Rydberg blockade on a triangle of triangles, at detuning Δ = 0.5

Among 9 atoms, the blockaded pairs are 1–2, 1–3, 1–9, 2–3, 3–4, 4–5, 4–6, 5–6, 6–7, 7–8, 7–9, 8–9. No such pair may be doubly excited. In units of half the Rabi frequency, H = −Σ σˣᵢ − Δk on the allowed configurations, where k counts excited atoms and Δ = 0.5. Bound the lowest energy E₀.

Bounds, including those on Hψ/ψ, ⟨k⟩ and the cliques' levels, are rounded outwards (lower ones down, upper ones up). Widths come from the printed bounds.

Keeping the blockade only inside the cliques {1,2,3}, {4,5,6}, {7,8,9} enlarges the space, which can only lower the energy. Each clique is then a superatom whose drive grows as √size, with lowest level −(0.5 + √(0.25 + 4×3))/2 = −2, so E₀ ≥ −3×2 = −6.

Off-diagonal elements are ≤ 0, so E₀ ≥ min Hψ/ψ for any ψ > 0 (Barta). The N(k) configurations with k excitations leave at most F(k) atoms free to be excited. Take ψ = 0.67ᵏ. Then Hψ/ψ (last column) is lowest for an excited set that leaves the most free:
k | N | such a set | its free atoms | F | −k/0.67 − 0.5k − 0.67F ≥
0 | 1 | {} | {1…9} | 9 | −6.03
1 | 9 | {2} | {4…9} | 6 | −6.02
2 | 24 | {1,8} | {4,5,6} | 3 | −6
3 | 18 | {1,4,7} | {} | 0 | −5.98
So this ψ gives E₀ ≥ −6.03. From above, ψ = 0.65ᵏ weights the rows by N×0.4225ᵏ ≈ 1, 3.80, 4.28, 1.36. The unrounded weights give ⟨k⟩ ≥ 1.574, so E₀ ≤ −(0.5 + 2/0.65)⟨k⟩ ≤ −5.63.

Now let ψ be any function of k. Barta gives E₀ ≥ −6.01 if every ratio r(k) = ψ(k+1)/ψ(k) has F(k)r(k) ≤ 6.01 − 0.5k − k/r(k−1). Rounding each down:
  r(0) = 6.01/9 → 0.667
  r(1) = (6.01 − 0.5 − 1/0.667)/6 → 0.668
  r(2) = (6.01 − 1 − 2/0.668)/3 → 0.671
and finally 6.01 − 1.5 − 3/0.671 ≈ 0.039 ≥ 0. This is a tridiagonal eigenproblem with squared off-diagonals (k+1)F(k) = 9, 12, 9. Rayleigh's upper bound replaces F(k) by its mean (k+1)N(k+1)/N(k), giving 9, 2²×24/9 ≈ 10.7, 3²×18/24 ≈ 6.75.

Barta's and Rayleigh's bounds, each optimized separately, with parameters counted after symmetry and widths relative to the 4.1873 that driving provably gains below −1.5:
  ψ(k), from the two tridiagonal eigenvalues (3 parameters): [−6.0001, −5.6399], 8.6%
  a factor per excited atom (2 parameters): [−6.0001, −5.6726], 7.8%
  × a function of k (4 parameters): [−5.9781, −5.6753], 7.2%
  × a factor per free atom (5 parameters): [−5.7049, −5.6872], 0.42%
  × second-neighbour pair factors (6 parameters): [−5.7015, −5.6872], 0.34%
  eigenvector (all 52 configurations): [−5.6874, −5.6873]

Elsewhere ψ(k) gives [−1.94, −1.89] at Δ = −4, [−5.20, −4.88] at Δ = 0, [−9.01, −8.56] at Δ = 2 and [−60.45, −60.33] at Δ = 20. For large Δ the ends approach −3Δ − 9/Δ and −3Δ − 6.75/Δ.